Bound states of a network with eleven attractive vertices and one lead

The wires are BD, CE, DF, DG, FI, GK, LM, LN of length 1; AB, AC, FH, FN, HJ, JK, JL of length 2. A half-infinite lead starts at D. A continuous ψ has the energy ∫ψ′² + Σαψ(vertex)², with α = −2 at F, G and H; α = −1 at A, B, C, J, K, L, M and N; α = 0 at D, E and I. Count the levels λ = −κ² below the continuum, and bound them.

Bounds on λ and κ are rounded outwards (lower ones down, upper ones up), and for the supersolution κ coth κℓ is rounded down and κ/sinh κℓ up. Percentages and factors come from the printed bounds, and are rounded up.

For given vertex values, named after the vertices, the least energy is approached with ψ linear on the wires and nearly constant on the leads:

B²/2 + C²/2 + 3D² + E² + F² − H² + I² + J²/2 + K²/2 + 3L²/2 + N²/2 − AB − AC − 2BD − 2CE − 2DF − 2DG − FH − 2FI − FN − 2GK − HJ − JK − JL − 2LM − 2LN
= (E − C)² − (1/2)(C + A)² + (1/2)(A − B)² + (I − F)² − (H + F/2 + J/2)² + (1/2)(K − 2G − J)² − 2(G + D/2 + J/2)² + (1/2)(N − F − 2L)² + (7/2)(D − 2B/7 − 2F/7 + J/7)² − (2/7)(B + F − J/2)² − (1/4)(F − J + 4L)² + (J − 3L/2)² + (5/4)(L − 4M/5)² − (4/5)M².

With six negative squares, there are exactly six negative levels.

Cutting every wire at its midpoint lowers all levels, and forcing ψ = 0 at a vertex's neighbours raises the lowest. Either way, each attractive vertex is left at the centre of a star, whose κ solves one equation.

vertex | cut star | pinned star
A | κ[2 tanh(κ)] = 1, κ ≤ 0.772 | unbound: Σ1/ℓ = 1 ≥ 1
B, C, K, N | κ[tanh(κ/2) + tanh(κ)] = 1, κ ≤ 0.888 | unbound: Σ1/ℓ = 3/2 ≥ 1
F | κ[2 tanh(κ/2) + 2 tanh(κ)] = 2, κ ≤ 0.888 | unbound: Σ1/ℓ = 3 ≥ 2
G | κ[2 tanh(κ/2)] = 2, κ ≤ 1.544 | unbound: Σ1/ℓ = 2 ≥ 2
H | κ[2 tanh(κ)] = 2, κ ≤ 1.2 | κ[2 coth(2κ)] = 2, κ ≥ 0.957
J | κ[3 tanh(κ)] = 1, κ ≤ 0.612 | unbound: Σ1/ℓ = 3/2 ≥ 1
L | κ[2 tanh(κ/2) + tanh(κ)] = 1, κ ≤ 0.745 | unbound: Σ1/ℓ = 5/2 ≥ 1
M | κ[tanh(κ/2)] = 1, κ ≤ 1.544 | unbound: Σ1/ℓ = 1 ≥ 1

So −2.39 ≤ λ₁ ≤ −0.915.

For given vertex values, the least energy plus κ²∫ψ² is a quadratic form. Its matrix Q has the diagonal α + κ×(leads) + Σκ coth κℓ and the off-diagonals −κ/sinh κℓ. At κ = 1.06, (κ coth κℓ, κ/sinh κℓ) is (1.349, 0.835) for ℓ = 1; (1.090, 0.259) for ℓ = 2. Rounded down and applied to (2, 7, 1, 11, 1, 8, 52, 24, 5, 8, 32, 14, 34, 10), Q gives

A: 1.180×2 − 0.259×(7 + 1) = 0.288
B: 1.439×7 − 0.259×2 − 0.835×11 = 0.37
C: 1.439×1 − 0.259×2 − 0.835×1 = 0.086
D: 5.107×11 − 0.835×(7 + 8 + 52) = 0.232
E: 1.349×1 − 0.835×1 = 0.514
F: 2.878×8 − 0.835×(11 + 5) − 0.259×(24 + 10) = 0.858
G: 0.698×52 − 0.835×(11 + 32) = 0.391
H: 0.180×24 − 0.259×(8 + 8) = 0.176
I: 1.349×5 − 0.835×8 = 0.065
J: 2.270×8 − 0.259×(24 + 32 + 14) = 0.03
K: 1.439×32 − 0.835×52 − 0.259×8 = 0.556
L: 2.788×14 − 0.259×8 − 0.835×(34 + 10) = 0.22
M: 0.349×34 − 0.835×14 = 0.176
N: 1.439×10 − 0.259×8 − 0.835×14 = 0.628

Such a positive vector with no negative row (a supersolution) makes Q positive semidefinite, so λ₁ ≥ −1.1236. In general Q has one negative pivot for each level below −κ². Take the pivots from A to N.

At κ = 1.053 they are 1.17, 1.37, 1.37, 4.58, 0.834, 2.71, 0.528, 0.144, 1.04, 1.76, 0.037, 2.68, 0.083, 0.070, and at 1.052 the negative one is N's −0.045, so −1.1089 ≤ λ₁ ≤ −1.1067.
At κ = 1.025 they are 1.12, 1.32, 1.32, 4.47, 0.788, 2.62, 0.487, 0.091, 0.964, 1.32, −0.212, 2.69, 0.063, 0.0049, and at 1.024 the negative ones are K's −0.22 and N's −0.024, so −1.0507 ≤ λ₂ ≤ −1.0485.
At κ = 0.989 they are 1.06, 1.26, 1.26, 4.33, 0.726, 2.50, 0.433, 0.023, 0.596, −3.58, −0.089, 2.77, 0.043, 0.311, and at 0.988 the negative ones are J's −4.5, K's −0.12 and N's −0.14, so −0.9782 ≤ λ₃ ≤ −0.9761.
At κ = 0.732 they are 0.630, 0.784, 0.731, 3.10, −0.0035, 3.94, 1.33, −0.427, 0.852, 1.73, 0.160, 2.02, −0.243, 0.968, and at 0.731 the negative ones are E's −0.0093, H's −0.43, K's −0.23 and M's −0.22, so −0.5359 ≤ λ₄ ≤ −0.5343.
At κ = 0.452 they are 0.259, −0.045, 12.2, 3.58, 0.543, 0.916, −0.590, −0.863, 0.559, 1.08, 0.952, 1.47, −0.567, 0.0078, and at 0.451 the negative ones are B's −0.050, G's −0.60, H's −0.86, M's −0.57 and N's −0.0067, so −0.20431 ≤ λ₅ ≤ −0.20340.
At κ = 0.165 they are 0.036, −6.16, 1.10, 2.29, −0.311, 1.20, 0.149, −1.19, 0.259, 0.619, −9.83, 1.23, −0.796, 0.00036, and at 0.164 the negative ones are B's −6.2, E's −0.31, H's −1.2, K's −9.9, M's −0.80 and N's −0.0057, so −0.02723 ≤ λ₆ ≤ −0.02689.

Against those upper bounds, κ² of the deepest cut stars overstates the binding energies by at most a factor of 2.2, a factor of 2.3, 48%, 48%, a factor of 3.9 and a factor of 30, and the supersolution, with κ set just above the numerical ground state's, overstates the first by at most 1.6%.

With R the inverse of the zero-energy form's matrix, changing one α by −1/Rᵥᵥ makes that form singular, and a level passes through zero.

vertex | α | Rᵥᵥ | the count becomes
A | −1 | −21/4 | 5 for α ≥ −17/21 ≈ −0.810
B | −1 | −29/4 | 5 for α ≥ −25/29 ≈ −0.862
C | −1 | −29/4 | 5 for α ≥ −25/29 ≈ −0.862
D | 0 | 0 | 6 for every α
E | 0 | −25/4 | 5 for α ≥ 4/25 ≈ 0.160
F | −2 | −3 | 5 for α ≥ −5/3
G | −2 | −1/4 | 5 for α ≥ 2
H | −2 | −1 | 5 for α ≥ −1
I | 0 | −2 | 5 for α ≥ 1/2
J | −1 | 1 | 7 for α < −2
K | −1 | 0 | 6 for every α
L | −1 | 0 | 6 for every α
M | −1 | −5/4 | 5 for α ≥ −1/5
N | −1 | −1 | 5 for α ≥ 0